The best shape of cluster for the periodic Anderson model on the cross-linked ladder at n = 2

Spin-½ electrons move on an infinite one-dimensional lattice with sites A and B in each cell. Each site i also has a second orbital, labelled i′. Each cell's bonds, with the far end's cell offset in brackets, are of three types:
  α (legs): A–A(1), B–B(1), with t = 1
  β (rungs): A–B, with t = 0.5
  γ (diagonals): A–B(1), B–A(1), with t = 0.5
Each site has five bonds.

  H = −Σ_bonds t T_ij + Σ_sites [U₂ d_i′ + ε′ n_i′ − v T_ii′],

with T_ij = Σ_σ (c†_iσ c_jσ + h.c.), n_i = n_i↑ + n_i↓ and d_i = n_i↑ n_i↓. Here U₂ = 4, ε′ = −2 and v = 1. There are n = 2 electrons per site, or 4 per cell, and e is the ground-state energy per site.

Which of these clusters of four sites gives the highest lower bound on e? Sites are named by position, so B1 is site B of cell 1.
  (a) A0 B0 A1 A2
  (b) A0 A1 B1 A2
  (c) A0 A1 B1 B2
  (d) A0 B0 A1 B1

Bounds are rounded outwards (lower ones down, upper ones up). Gaps come from the printed numbers.

Averaging a ground state over the lattice's symmetries keeps its energy and gives equivalent terms equal means. All sites are equivalent. So if a cluster operator h has the same total coefficient, for each type of term, as one cell of H − μ Σ (n_i + n_i′), then 2e − 4μ = ⟨h⟩, which is at least the lowest level λ of h over all sectors of particle number and Sᶻ. Each bound has its own best μ, and a cluster's means refer to a mixture of the lowest states of h with the right density. A cell has two α bonds, one β bond and two γ bonds, so with the sites numbered as listed, equal weights are:
cluster | bonds | shape | weight of a bond (α, β, γ) | of a site
(a) | α 13 34, β 12, γ 23 | triangle, one dangling site | 1, 1, 2 | 1/2
(b) | α 12 24, β 23, γ 13 34 | two triangles | 1, 1, 1 | 1/2
(c) | α 12 34, β 23, γ 13 24 | two triangles | 1, 1, 1 | 1/2
(d) | α 13 24, β 12 34, γ 14 23 | complete graph | 1, 1/2, 1 | 1/2

Upper bounds come from trial states. Uncorrelated sites, filled at random so as to minimize just the on-site terms, have energy about −3.2361. A Hartree–Fock state in a doubled cell (local spins up to 0.40 per orbital, hardly any net spin) gives e ≤ −3.7377. Matrix-product states of bond dimension 16, 40 and 100 give e ≤ −3.7497, −3.8162 and −3.8463. A gap is the distance from a lower bound to −3.8463, relative to the energy −3.2361 + 3.8463 = 0.6102 gained over the uncorrelated sites.

Each bound is at its best μ. N lists the particle numbers in one optimal mixture, with uncertified probabilities.
cluster | equal weights | optimized weights | gap | N | seconds
(a) | −4.4883 | −4.3244 | 78% | 8 | 28
(b) | −4.3177 | −4.2401 | 65% | 8 | 8
(c) | −4.4333 | −4.4252 | 95% | 8 | 7
(d) | −4.3801 | −4.3801 | 87% | 8 | 2

Cluster (b) is best either way. More bonds do not settle it: (d) has 6, against 5 in (b). Reweighting helps (a) most, by 0.1639.

The weights of (c), at μ = 0.01, round to
  h = −0.58(T_11′ + T_44′)/2 − 1.42(T_22′ + T_33′)/2 − 2(T_12 + T_34)/2 − 0.5 T_23 − (T_13 + T_24)/2 + 1.95(d_1′ + d_4′)/2 + 6.05(d_2′ + d_3′)/2 − 0.88(n_1′ + n_4′)/2 − 3.14(n_2′ + n_3′)/2 + 0.13(n_1 + n_4)/2 − 0.15(n_2 + n_3)/2.
With 0, 1, 2, … electrons the lowest levels are about 0.00, −2.27, −4.47, −6.11, −7.30, −7.90, −8.45, −8.73, −8.890, −8.54, −8.07, −7.40, −6.66, −5.34, −3.82, −1.96, −0.08. The proved minimum gives e ≥ [−8.8903 + 0.01 × 4]/2 ≥ −4.4252.

The weights of (a), at μ = 0.36, round to
  h = −0.29 T_11′ − 0.16 T_22′ − 1.46 T_33′ − 0.09 T_44′ − 1.22 T_13 − 0.78 T_34 − 0.5 T_12 − T_23 + 1.29 d_1′ + 0.71 d_2′ + 5.61 d_3′ + 0.39 d_4′ − 0.78 n_1′ − 0.46 n_2′ − 3.3 n_3′ − 0.18 n_4′ − 0.36 n_1 − 0.32 n_2 − 0.15 n_3 + 0.11 n_4.
The levels are about 0.00, −4.02, −6.85, −8.30, −9.13, −9.63, −9.89, −10.077, −10.089, −10.073, −9.87, −9.63, −9.25, −8.81, −8.17, −6.05, −2.88. The proved minimum gives e ≥ [−10.0891 + 0.36 × 4]/2 ≥ −4.3246. A separate certificate, not shown, has less rounded coefficients, and its own minimum over all particle numbers gives −4.3244.

For (b), at μ = 0.1, h is the sum over rows of the coefficient times the average of the operators.
operators | equal share | mean at equal shares (uncertified) | optimized coefficient, rounded
T_ii′, total −2:
  T_11′, T_44′ | 1/2 | 1.17 | −0.47
  T_22′ | 1/4 | 0.68 | −1.23
  T_33′ | 1/4 | 1.54 | −0.3
d_i′, total 8:
  d_1′, d_4′ | 1/2 | 0.10 | 1.9
  d_2′ | 1/4 | 0.06 | 4.88
  d_3′ | 1/4 | 0.18 | 1.22
n_i′, total −4.2:
  n_1′, n_4′ | 1/2 | 1.01 | −1.07
  n_2′ | 1/4 | 1.01 | −2.54
  n_3′ | 1/4 | 1.09 | −0.59
n_i, total −0.2:
  n_1, n_4 | 1/2 | 0.99 | −0.09
  n_2 | 1/4 | 0.92 | −0.02
  n_3 | 1/4 | 0.97 | −0.09
The terms that leave no choice add −2(T_12 + T_24)/2 − 0.5 T_23 − (T_13 + T_34)/2.
The levels are about 0.00, −3.20, −5.54, −6.77, −7.45, −8.08, −8.64, −8.82, −8.880, −8.78, −8.44, −7.97, −7.47, −6.65, −5.75, −3.79, −0.80. The proved minimum gives e ≥ [−8.8801 + 0.1 × 4]/2 ≥ −4.2401. Equal weights let ⟨T_33′⟩ exceed ⟨T_22′⟩ by 0.86, and the optimum brings both to about 1.12.

The gap 0.3938 of (b) splits among the terms of H by the difference of their uncertified means:
term | coefficient per site | mean in the bound | in the best trial state | part of the gap
T_ii′ | −1 | 1.1217 | 1.2892 | −0.168
T_ij on α bonds | −1 | 0.9811 | 0.7902 | 0.191
T_ij on β bonds | −0.25 | 0.3973 | 0.3097 | 0.022
T_ij on γ bonds | −0.5 | 0.8107 | 0.2074 | 0.302
d_i′ | 4 | 0.1072 | 0.1142 | 0.028
n_i′ | −2 | 1.0307 | 1.0214 | 0.019

Two shapes can share H, each adding its own λ. Pairing (b) with (a) gives −4.2357. No other pair was tried.

Result: −4.2357 ≤ e ≤ −3.8463, a gap of 64%. The lower bound comes from pairing (b) with (a), by a separate certificate that is not shown. The best mean-field energy found, −3.7377, is too high by 0.1086 to 0.4980.

With U₂ set to zero, the optimized bounds become (a) −5.4503, (b) −5.4586, (c) −5.4921 and (d) −5.4889, so now (a) is best.